A three-state model of the dipole moment μ_y of thioformamide, bounded by hand

Thioformamide, CH₃NS, is the planar all-trans zigzag NH₂–CH–S, numbered 1 to 3 in that order. Its chain bonds lie in the yz plane at ±30° to +y, with the even atoms towards +z, and all its angles are 120°. It has N1–C2 = 1.34, C2–S3 = 1.65, N–H = 1.01 and C–H = 1.09 Å. Take the Coulomb Hamiltonian Ĥ of 4 π electrons (28 more are frozen) in 3 orbitals: π₁² π₂² of Hartree–Fock (RHF) in cc-pVDZ, and the virtual π combination closest to the STO-3G space. A is the dipole moment μ_y, Σqy over all charges q, about the centre of nuclear charge (in D).

Keep only the RHF determinant Φ and the normalized parts π₂² → π₃² of ĤΦ and π₂ → π₃ of AΦ. In that order, rounding defines a finite model. With rows separated by semicolons, the energy above Φ's, in 0.01 Eh, is
H = [0, 8, 0; 8, 70, 12; 0, 12, 35],
and A = −4.737 + 0.1B, with
B = [0, 0, 49; 0, 53, 49; 49, 49, 27].
Enclose ⟨B⟩ in the lowest eigenvector ψ of H, whose eigenvalue is E₀. Bounds are rounded outwards.

The bounds on s² and 2sΔ, and the second proof's energy U, are rounded up before they are used. Widths and the percentage come from the printed numbers.

Without its first row and column, H has Gershgorin discs that start at 70 − 12 = 58 and 35 − 12 = 23. By interlacing, its second eigenvalue is at least β = 23. The discs of B give −71 ≤ B ≤ 125. A trial vector with mean energy U and variance σ² is within an angle of ψ whose sine s obeys s² ≤ σ²/(σ² + (β − U)²). If B has mean b and variance Δ² in it, splitting ψ along and across it gives b − 2sΔ − s²(b + 71) ≤ ⟨B⟩ ≤ b + 2sΔ + s²(125 − b).

Φ itself has U = b = 0, σ² = 8² = 64 and Δ² = 49² = 2401. So s² ≤ 64/(64 + 23²) ≈ 0.108, 2sΔ ≤ 32.3, and ⟨B⟩ lies in [−40, 46].

First-order perturbation theory gives (1, −8/70, 0/35), and 20 times that rounds to v = (20, −2, 0). Then v·v = 404, Hv = (−16, 20, −24) and Bv = (0, −106, 882), so U = −360/404 ≈ −0.89109, σ² = 1232/404 − U² ≈ 2.2555, b = 212/404 ≈ 0.525 and Δ² = 789160/404 − b² ≈ 1953. So s² ≤ 2.2555/(2.2555 + 23.891²) ≈ 0.00394, 2sΔ ≤ 5.55, and ⟨B⟩ lies in [−6, 7].

Correcting each entry but the first by its residual over H_ii − U gives (20, −2 − 18.2/70.9, 24/35.9), and 5 times that rounds to v = (100, −11, 3). Then v·v = 10130, Hv = (−88, 66, −27) and Bv = (147, −436, 4442), so U = −9607/10130 ≈ −0.948371, σ² = 12829/10130 − U² ≈ 0.36703, b = 32822/10130 ≈ 3.240 and Δ² = 19943069/10130 − b² ≈ 1958. So s² ≤ 0.36703/(0.36703 + 23.948²) ≈ 0.000640, 2sΔ ≤ 2.24, and ⟨B⟩ lies in [0.9, 5.6].

Correcting each entry but the first by its residual over H_ii − U gives (100, −11 − 55.6/70.9, 3 + 24.2/35.9), and 5 times that rounds to v = (500, −59, 18). Then v·v = 253805, Hv = (−472, 86, −78) and Bv = (882, −2245, 22095), so U = −242478/253805 ≈ −0.9553712, σ² = 236264/253805 − U² ≈ 0.018154, b = 971165/253805 ≈ 3.826 and Δ² = 494006974/253805 − b² ≈ 1932. So s² ≤ 0.018154/(0.018154 + 23.955²) ≈ 3.17×10⁻⁵, 2sΔ ≤ 0.495, and ⟨B⟩ lies in [3.32, 4.33].

A second proof needs no gap. If H + λB − L is positive, its mean in ψ gives λ⟨B⟩ ≥ L − E₀ ≥ L − U, with U = −0.95537 from the last v. Each L is just under the lowest eigenvalue of H + λB, found numerically, at the best of 12 round λ of each sign. For λ = 0.002 and L = −0.94781 that matrix is [0.94781, 8, 0.098; 8, 71.05381, 12.098; 0.098, 12.098, 36.00181]. Eliminating from the last row up, exactly but shown rounded, leaves [0.947543, 7.967068; 7.967068, 66.988414], and finally 0.947543 − 7.967068²/66.988414 ≈ 4×10⁻⁶. All pivots are positive, so ⟨B⟩ ≥ (−0.94781 + 0.95537)/0.002 = 3.78.

For λ = −0.002 and L = −0.96451 that matrix is [0.96451, 8, −0.098; 8, 70.85851, 11.902; −0.098, 11.902, 35.91051]. Eliminating from the last row up, exactly but shown rounded, leaves [0.964243, 8.032481; 8.032481, 66.913771], and finally 0.964243 − 8.032481²/66.913771 ≈ 5×10⁻⁶. All pivots are positive, so ⟨B⟩ ≤ (−0.96451 + 0.95537)/(−0.002) = 4.57.

The second proof's interval is 1.3 times narrower than the first proof's best. Together they put ⟨B⟩ in [3.78, 4.33], and this model's ⟨A⟩ in [−4.359, −4.304] D. Diagonalization (uncertified) gives E₀ = −0.95592, a second eigenvalue of 31.5 against β = 23, and ⟨B⟩ = 4.175, of whose size the width is 13%. With all ¹A′ states of these orbitals, ⟨A⟩ would be −4.47; the bounds cover neither the truncation nor the rounding.